Free energy of a spin-1 Heisenberg cluster of seven sites

Quantum spins a, b, c, d, e, f, g of size 1 have H = ΣJ S·S′ = a·b + a·e + b·c + b·d + d·e + e·g − (a·f + b·e + c·d). With ħ and Boltzmann's constant 1, bound F = −T ln Z at T = 2.

Bounds are rounded outwards (lower ones down, upper ones up), and the gaps between them come from the printed numbers.

There are 3⁷ = 2187 states. With X = S(S + 1) = 2, the means mₙ of Hⁿ over them are m₁ = 0, m₂ = ΣJ²XX′/3 = (6×2² + 3×2²)/3 = 12 and, with three triangles, abe, bcd and bde, m₃ = (2/3)ΣΠ(JX) − ΣJ³XX′/6 = (2/3)(−3×8) − 12/6 = −18. Exact integer traces give the next ones as 408, −44950/27, 67256/3, −11817442/81.

Adding angular momenta, b·(a + c + d) ≥ −4, e·(a + d + g) ≥ −4, −a·f ≥ −1, −b·e ≥ −1 and −c·d ≥ −1, so H ≥ −11. Likewise b·(a + c + d) ≤ 3, e·(a + d + g) ≤ 3, −a·f ≤ 2, −b·e ≤ 2 and −c·d ≤ 2, so H ≤ 12.

Z/2187 is the mean over the spectrum of φ(x) = exp(−(1/2)x), whose derivatives alternate in sign. A Gauss, Radau or Lobatto rule replaces the spectrum by a few weighted nodes with the same first K moments. It fixes none, one or both of those two ends as nodes, and the others are the roots of an orthogonal polynomial. By Hermite's remainder it overestimates Z if it has a node at −11, and otherwise underestimates it.
K = 2: Radau gives (12/133) φ(−11) + (121/133) φ(12/11) ≈ 22.077 + 0.527, so F ≥ −21.617.
   Radau gives (12/13) φ(−1) + (1/13) φ(12) ≈ 1.522 + 0.0002, so F ≤ −16.220.
K = 3: Lobatto gives (4/69) φ(−11) + (128/141) φ(1/4) + (37/1081) φ(12) ≈ 14.185 + 0.801 + 8×10⁻⁵, so F ≥ −20.795.
   Gauss, from the roots of 2x² + 3x − 24, gives 0.3942 φ((−3 − √201)/4) + 0.6058 φ((−3 + √201)/4) ≈ 3.375 + 0.150, so F ≤ −17.900.
K = 4: Radau, from the roots of 185x² − 157x − 1746, gives 0.021193 φ(−11) + 0.5188 φ(−2.677) + 0.4600 φ(3.526) ≈ 5.186 + 1.978 + 0.079, so F ≥ −19.341.
   Radau, from the roots of 50x² + 154x − 521, gives 0.29761 φ(−5.1165) + 0.6931 φ(2.037) + (79/8527) φ(12) ≈ 3.843 + 0.250 + 2×10⁻⁵, so F ≤ −18.199.
K = 5: Lobatto, from the roots of 310635x² + 160025x − 3037634, gives 0.015847 φ(−11) + 0.42958 φ(−3.395) + 0.55067 φ(2.880) + 0.0039065 φ(12) ≈ 3.878 + 2.346 + 0.130 + 1×10⁻⁵, so F ≥ −19.079.
   Gauss, from the roots of 81x³ + 286x² − 2325x − 1974, gives 0.11871 φ(−7.0932) + 0.5822 φ(−0.7895) + 0.2991 φ(4.352) ≈ 4.119 + 0.864 + 0.034, so F ≤ −18.606.
K = 6: Radau, from the roots of x³ + 0.17344x² − 25.854x + 7.3165, gives 0.0084477 φ(−11) + 0.20907 φ(−5.3060) + 0.5678 φ(0.2844) + 0.2147 φ(4.848) ≈ 2.0671 + 2.9681 + 0.4925 + 0.0190, so F ≥ −18.807.
   Radau, from the roots of x³ + 5.3161x² − 23.205x − 42.973, gives 0.08881 φ(−7.621) + 0.5283 φ(−1.487) + 0.3816 φ(3.792) + 0.001299 φ(12) ≈ 4.012 + 1.111 + 0.057 + 3×10⁻⁶, so F ≤ −18.670.

Twenty traces took 5 s. Gaps are relative to −T ln 2187 − F, which is 3.36 at the last row's midpoint, and K = 11 is skipped.
K | F ≥ | F ≤ | gap
6 | −18.807 | −18.670 | 4.1%
7 | −18.774 | −18.731 | 1.3%
8 | −18.749 | −18.738 | 0.33%
9 | −18.7462 | −18.7436 | 0.077%
10 | −18.74465 | −18.74415 | 0.015%
12 | −18.744466 | −18.744449 | 0.00051%
13 | −18.7444613 | −18.7444583 | 8.9×10⁻⁵%
For the lower bound at K = 6, the bond-by-bond floor −15 gives −18.975, and the floor −10.63 from a certified diagonalization gives −18.796.

The susceptibility has χT = tr M²e^(−H/T)/Z, with M = ΣSᶻ. The same rules bound that trace, on the spectrum weighted by M², and it is divided by the opposite bound on Z. The mean of M² over all states is ΣX/3 = 14/3, that of M²H is (2/9)ΣJXX′ = 8/3, and higher powers of H give 436/9, −28/3, 113468/81, −316484/81. With K = 12:
T | F ≥ | F ≤ | χT ≥ | χT ≤
8 | −62.317 | −62.316 | 4.283 | 4.284
4 | −32.415 | −32.414 | 3.855 | 3.856
2 | −18.745 | −18.744 | 3.213 | 3.214
1 | −13.504 | −13.498 | 3.03 | 3.08
1/2 | −11.83 | −11.69 | 2.66 | 4.54